The C4–C5 π bond order in selenophene from energy bounds alone

Selenophene, C₄H₄Se, is the planar ring Se–CH–CH–CH–CH, numbered 1 to 5 in that order. The ring atoms lie on a circle in the yz plane, with z pointing from its centre to Se1 and numbers increasing from +z towards +y, and outside bonds are radial. Its bonds, and their symmetric copies, are Se1–C2 = 1.86, C2–C3 = 1.38, C3–C4 = 1.43 and C–H = 1.09 Å. Ĥ is the Coulomb Hamiltonian of 6 π electrons (56 more are frozen) in 5 orbitals: π₁² π₂² π₃² of Hartree–Fock (RHF) in cc-pVDZ, and the 2 virtual π combinations closest to the STO-3G space. Its rounded integrals define a finite-basis problem, not the continuum one. Energies are in mEh, with totals counted from E(RHF) = −2553.578 Eh. The Fock levels are π₁ −499 (24% on Se1), π₂ −327 (36% each on C2 and C5), π₃ −324 (64% on Se1), π₄ 205 (32% each on C2 and C5) and π₅ 359 (36% each on C3 and C4). Percentages are uncertified weights of orbitals on atoms and, below, of vectors in excitations i → a of the RHF determinant (only the largest are listed).

ψ is the lowest of 28 ¹A₁ states (in C₂v), and A is the C4–C5 π bond order, ½(u†v + v†u) summed over spin, for their atomic p_x orbitals u and v, averaged over its C₂v images. Operators are projected on these states. Atomic orbitals are the valence STO-3G functions, projected on the active orbitals and Löwdin-orthogonalized. Enclose ⟨A⟩ in ψ from the concavity of the lowest energy of Ĥ + λA, using a sharp floor under the second level and these trial states, found anew at each λ in fixed orbitals: Ritz vectors in the Hartree–Fock determinant's Krylov spaces. Bounds are rounded outwards. Widths are taken from the printed bounds; other table entries, intermediate steps and diagnostics use unrounded values.

As exceptions, the worked example's bounds on ⟨A⟩, its δ, each λ* and ratios quoted in the text come from the printed numbers. The Ritz bound U is rounded up, and Temple's L down.

Shell by shell, RHF gives 2×0.1895 (π₁) + 2×0.2232 (π₂) + 2×0.0078 (π₃) ≈ 0.841. A's spectrum lies between A₋ = −1 and A₊ = 1. With ψ as a trial state, the lowest ¹A₁ level of Ĥ + λ(A − 0.84) obeys E₀(λ) ≤ E₀(0) + λ(⟨A⟩ − 0.84). So ⟨A⟩ is enclosed by a Ritz bound U ≥ E₀(0) and Temple's L = E − σ²/(β − E) ≤ E₀(±λ), where E and σ are a trial state's mean energy and spread. β is the second level (at λ = 0, 61% π₃ → π₄) rounded down, and is proved by an untimed Cholesky factorization after lifting the lowest state. λ is in mEh.

Krylov 4 (4 functions) has U = −47.312. At λ = 50, L = −50.1827 − 13.916²/(214 + 50.1827) ≈ −50.916, so ⟨A⟩ ≥ 0.84 + (−50.916 + 47.312)/50 ≈ 0.767. At λ = −50, L = −45.4994 − 12.264²/(260 + 45.4994) ≈ −45.992, so ⟨A⟩ ≤ 0.84 + (−47.312 + 45.992)/50 ≈ 0.814.
λ | E | σ | β | L | ⟨A⟩
−200 | −45.123 | 18.9 | 306 | −46.135 | ≤ 0.835
−100 | −44.599 | 14.0 | 278 | −45.206 | ≤ 0.819
−50 | −45.499 | 12.3 | 260 | −45.992 | ≤ 0.814
−20 | −46.470 | 11.9 | 248 | −46.953 | ≤ 0.823
−10 | −46.871 | 12.0 | 243 | −47.365 | ≤ 0.846
0 | −47.313 | 12.1 | 239 | −47.823 | –
10 | −47.797 | 12.3 | 234 | −48.332 | ≥ 0.738
20 | −48.324 | 12.6 | 229 | −48.894 | ≥ 0.760
50 | −50.183 | 13.9 | 214 | −50.916 | ≥ 0.767
100 | −54.308 | 17.7 | 187 | −55.608 | ≥ 0.757
200 | −67.469 | 29.9 | 129 | −72.035 | ≥ 0.716

Summed over excited states, the uncertified curvature −E₀″(0) is χ = 2×0.199²/287 (61% π₃ → π₄) + 2×0.0720²/371 (25% π₁ → π₄) + 2×0.0759²/596 (43% π₂² → π₄²) + 2×0.180²/752 (39% π₂ π₃ → π₄ π₅) + … ≈ 0.000463. If the uncertainty δ = U − L(0) = 0.511 and χ stayed constant, ±λ would give a width of 2δ/λ + χλ, which is least, 0.044, at λ* = √(1.022/0.000463) ≈ 47. Of the actual 0.047, rounding aside, about 51% comes from curvature, 35% from the errors of L and the rest from the error of U. Upper bounds E cannot replace L: doing so at λ = ±1 would claim [0.79352, 0.79394], and miss the true 0.79335.

For each trial space, trying round λ in a range set by λ*, the excitation gap and A's spread, and with the width in units of 0.0477, the distance from RHF's 0.8411 to the uncertified true 0.7934:
trial | dimension | ms each | δ | λ* | best λ tried | lower | upper | width
RHF | 1 | <0.1 | 150 | 800 | 200, −1000 | −0.7 | A₊ | 36
Krylov 2 | 2 | 0.2 | 15 | 250 | ±200 | 0.58 | 0.90 | 6.7
Krylov 4 | 4 | 0.4 | 0.51 | 47 | ±50 | 0.767 | 0.814 | 0.99
Krylov 6 | 6 | 0.6 | 0.023 | 10 | ±10 | 0.7886 | 0.7980 | 0.20
Krylov 8 | 8 | 0.8 | 0.00038 | 1.3 | ±1 | 0.7927 | 0.7940 | 0.027

From Krylov 4 to Krylov 8, δ shrinks 1300-fold and the width 36-fold. The RHF value, 0.84109, is first excluded by Krylov 4, and Krylov 8 proves that correlation in this space lowers ⟨A⟩ by 0.0470 to 0.0484. Of the uncertified shift, −0.0477, changes of occupation (chiefly π₁ −0.030, π₂ −0.081, π₃ −0.021, π₄ +0.083 and π₅ +0.049) supply −0.0515. The other 0.0038 is off-diagonal, A_pq times the density matrix, with its largest terms from π₃–π₄ (2×0.116×0.0251 ≈ 0.0058), π₁–π₃ (2×0.0937×(−0.0216) ≈ −0.0040) and π₂–π₅ (2×0.113×0.00957 ≈ 0.0022).